Moment hierarchy for the spin-1/2 XYZ model in a field on a 1/4-depleted honeycomb lattice, J = (0.6, 0.5, 1), η = 0.8, Δ = −0.3, h = 0.5

Spins 1/2 with Pauli matrices X, Y, Z sit on an infinite honeycomb lattice with 1/4 of its sites removed. Its 2D cell has six sites (A1, A2, B1 to B4), and B4(−1,0) is B4 shifted by (−1,0) cells. Each cell's seven bonds form three symmetry classes:
class 1, J₁ = 0.6: A1–A2 (making dimers)
class 2, J₂ = 0.5: B1–B2, B3–B4(−1,0) (making dimers)
class 3, J₃ = 1: A1–B1, A1–B4, A2–B2(−1,1), A2–B3 (making three-site paths)
H = Σ J (XᵢXⱼ + η YᵢYⱼ + Δ ZᵢZⱼ) − h Σ Zᵢ counts each bond once, with η = 0.8, Δ = −0.3 and h = 0.5. Bound the ground-state energy per site, e.

Bounds and proved ranges are rounded outwards (lower ends down, upper ends up), and the levels in the term-by-term sum down. Gaps and percentages come from the printed numbers.

Let x₁, x₂, x₃ be the means of ⟨XX⟩ over each class, y₁, y₂, y₃ those of ⟨YY⟩ over each class, z₁, z₂, z₃ those of ⟨ZZ⟩ over each class and m(A), m(B) those of ⟨Z⟩ over each letter's sites. Then e = 0.1 x₁ + (1/6)x₂ + (2/3)x₃ + 0.08 y₁ + (2/15)y₂ + (8/15)y₃ − 0.03 z₁ − 0.05 z₂ − 0.2 z₃ − (1/6)m(A) − (1/3)m(B). Let each bond take the field (5/26)|J| from an A site and (1/3)|J| from a B site. One bond splits into blocks with ZZ = −1 and 1, with levels −0.9, 1.26, −0.18 ± √(0.12² + (3/13)²) in class 1; −0.75, 1.05, −0.15 ± √(0.1² + (1/3)²) in class 2; 0.3 ± √(1.8² + (11/78)²), −0.3 ± √(0.2² + (41/78)²) in class 3. Term by term, e ≥ −(1/6) × 0.9 − (1/3) × 0.75 − (2/3) × 1.5056 > −1.4038.

Any state bounds e from above. These repeat a unit along the given cell vectors, perhaps with commuting or disjoint gates on top, so that interval arithmetic can evaluate them on the infinite lattice.
optimized unit | repeated by | e ≤
six unentangled spins | (1,0) (0,1) | −1.0323
six spins with 7 commuting gates exp(−iθSᶻSᶻ), one a bond, in local axes | (1,0) (0,1) | −1.0618
two 12-site clusters | (4,−2) (0,1) | −1.0676
one 12-site cluster joined by three 4-site gates | (1,0) (1,−2) | −1.0713

The matrix ⟨P†Q⟩ over any list of operators is positive semidefinite in every state. A ground state averaged over symmetries keeps its energy, so entries can be equated under translations and 4 point operations, and many vanish or coincide by spin symmetries and time reversal. Optimizing over the remaining entries, or moments, is a semidefinite program, whose dual certificate is verified in interval arithmetic. Lists are centred on A1 and B1, with 1 included, and reach is the sum of an operator's sites' distances from the centre, in bonds. For example, with A1, A2, B1, B4 as sites 0 to 3, the matrix's real part includes
P \ Q | X₀ | X₁ | X₂ | iZ₀Y₂ | iZ₀Y₃
X₀ | 1 | x₁ | x₃ | y₃ | y₃
X₁ | x₁ | 1 | ⟨X₁X₂⟩ | 0 | 0
X₂ | x₃ | ⟨X₁X₂⟩ | 1 | −z₃ | 0
iZ₀Y₂ | y₃ | 0 | −z₃ | 1 | ⟨Y₂Y₃⟩
iZ₀Y₃ | y₃ | 0 | 0 | ⟨Y₂Y₃⟩ | 1

rung | operators added (how many at each centre) | moments | e ≥ | relative gap to −1.0713 | seconds
1 | X, Y, Z to reach 1 (12+9); H's own bond strings to reach 1 (9+6) | 33 | −1.1543 | 7.7% | <0.1
2 | X, Y, Z to reach 3 (36+33); H's own bond strings to reach 3 (21+15) | 276 | −1.1543 | 7.7% | <0.1
3 | other Pauli strings on bonds to reach 3 (42+30) | 502 | −1.0910 | 1.8% | 0.2
4 | products of spins two steps apart to reach 2 (63+36) | 940 | −1.0839 | 1.2% | 0.5
5 | three-spin products to reach 2 (81+27) | 1104 | −1.0821 | 1.0% | 0.9
6 | X, Y, Z to reach 5 (84+72); other Pauli strings on bonds to reach 5 (66+60); three-spin products to reach 3 (189+108) | 4426 | −1.0764 | 0.48% | 20
Three-spin products live on connected triples.

Starting from rung 5's −1.0821, each group of operators is either dropped or extended by one shell, and the extensions' gains were used to choose rung 6:
operators | e ≥ if dropped | next reach (how many) | moments | e ≥ if extended
X, Y, Z | −1.0866 | 4 (54+51) | 1753 | −1.0797
H's own bond strings | −1.0824 | 5 (33+30) | 1611 | −1.0818
other Pauli strings on bonds | −1.0843 | 5 (66+60) | 1846 | −1.0795
products of spins two steps apart | −1.0839 | 4 (108+90) | 2139 | −1.0796
three-spin products | −1.0839 | 3 (189+108) | 1635 | −1.0803
Dropping X, Y, Z costs most, 0.0045 or 42% of that rung's gap. Adding other Pauli strings on bonds gained 0.0633 at first, but only 0.0022 of that is lost by dropping them now.

Rung 6 raises the −1.4038 found by hand to −1.0764, with a separate certificate that isn't printed. So −1.0764 ≤ e ≤ −1.0713, which is 0.0390 to 0.0441 below the unentangled state's −1.0323. Diagonalizing 12 sites with periods (1,0) (1,−2) gives an uncertified −1.0768, which the lower bound rules out for the infinite lattice. Minimizing and maximizing a mean under rung 5 and e ≤ −1.0713 bounds it too.
symmetry-averaged mean | rung 6, uncertified | best trial state | proved range
x₁ | −0.782 | −0.811 | −0.902 to −0.502
x₂ | −0.735 | −0.758 | −0.866 to −0.503
x₃ | −0.817 | −0.831 | not run
y₁ | −0.139 | −0.114 | not run
y₂ | −0.149 | −0.118 | not run
y₃ | −0.298 | −0.258 | not run
z₁ | −0.026 | −0.016 | not run
z₂ | 0.054 | 0.065 | not run
z₃ | −0.139 | −0.111 | not run
m(A) | 0.229 | 0.237 | not run
m(B) | 0.385 | 0.383 | 0.239 to 0.523
XX on A1–B2 (2 steps) | 0.754 | not run | 0.530 to 0.869
XX on A1–B3 (2 steps) | 0.751 | not run | 0.481 to 0.864
XX on A1–A2(1,0) (3 steps) | −0.769 | not run | −0.905 to −0.499
XX on A1–B4(−1,0) (3 steps) | −0.744 | not run | not run
XX on A1–B2(0,1) (4 steps) | 0.746 | not run | not run

At other values of h, rung 5 and a state with commuting gates, its repeating unit and angles chosen afresh for each row, give these bounds, beside some of the rung's uncertified means:
h | e ≥ | e ≤ | relative gap | m(A) | m(B) | XX on A1–B2
0.1 | −1.0008 | −0.9818 | 1.9% | 0.04 | 0.08 | 0.82
0.3 | −1.0277 | −1.0083 | 1.9% | 0.14 | 0.24 | 0.79
0.7 | −1.1608 | −1.1437 | 1.5% | 0.34 | 0.52 | 0.67
0.9 | −1.2682 | −1.2561 | 0.96% | 0.52 | 0.68 | 0.56
1.3 | −1.5883 | −1.5849 | 0.21% | 0.98 | 0.98 | 0.07